Two electrons on a 3-sphere, between two solvable couplings

Two electrons on the surface of a 3-sphere in ℝ⁴ have H = −½(∇₁² + ∇₂²) + V, with V = 2/r along the chord r, for unit radius. For a radius of 2 bohr the energy is E/4 hartree. E is the lowest level of symmetry ¹D°, whose states are functions of r times (x₁y₂ − x₂y₁)(z₁ − z₂) + (x₁z₂ − x₂z₁)(y₁ − y₂).

Bounds are rounded outwards (lower ones down, upper ones up), and λ's fraction of the way between the solvable couplings is rounded down. Relative errors come from the printed numbers.

Write the state as f(r) times the free state with orbital momenta 1 and 2. On f, H = 11/2 + K + V, and means ⟨…⟩ have the weight r⁶(4 − r²)^(3/2) on [0, 2]. Here Krᵏ = ¼k(k + 10) rᵏ − k(k + 5) rᵏ⁻². With V = λ/r and ε = E − 11/2, f = Σcₖrᵏ needs k(k + 5)cₖ = λcₖ₋₁ + [¼(k − 2)(k + 8) − ε]cₖ₋₂, with c₀ = 1.

At λ = 0, f = 1 has ε = 0.

To end at degree 1 the series needs ε = 11/4, and then c₁ = (1/6)λ and c₂ = −11/56 + (1/84)λ². The largest zero of c₂, λ² = 33/2, λ ≈ 4.06202, gives the nodeless ground state f ≈ 1 + 0.6770r.

ε(λ) is concave, being a minimum of linear functions, and λ = 2 lies at least 0.49236 of the way from 0 to 4.06202, so ε ≥ 0.49236 × 11/4 ≥ 1.353. The two exact states, used as trial states, give the tangents 2 × 0.68984 ≤ 1.380 and 11/4 − 2.06202 × 0.66556 ≤ 1.378, whose slopes are their means of 1/r.

At λ = 2 itself, take ε = 0.66, the best from a scan, and stop at degree 1, working with exact coefficients and rounding only for display:
f ≈ 1 + (1/3)r
(K + V − 0.66)f ≈ 0.006667 + 0.6967r.
Both are positive, so Barta gives ε ≥ 0.66.

⟨Krᵏ⟩ = 0 and ⟨r⟩ = μ = (16384/3465)/π ≈ 1.505105 give ⟨r²⟩ = 7/3. So Barta's unrounded f has ⟨f²⟩ ≈ 2.2627, mean 0.66 + 0.707317 and variance 0.006405. The second level is 6 at λ = 0, and it rises with λ, so Temple subtracts 0.006405/(6 − 1.367317).

Against the estimate ε ≈ 1.36630072 from 14 powers:
method | ε | relative error
chord | ≥ 1.353 | 0.97%
series of degree 1 | ≥ 0.66 | 52%
Temple | ≥ 1.36593 | 0.027%
better tangent | ≤ 1.378 | 0.86%
mean of Barta's f | ≤ 1.3674 | 0.080%
Hence 6.86593 ≤ E ≤ 6.8674.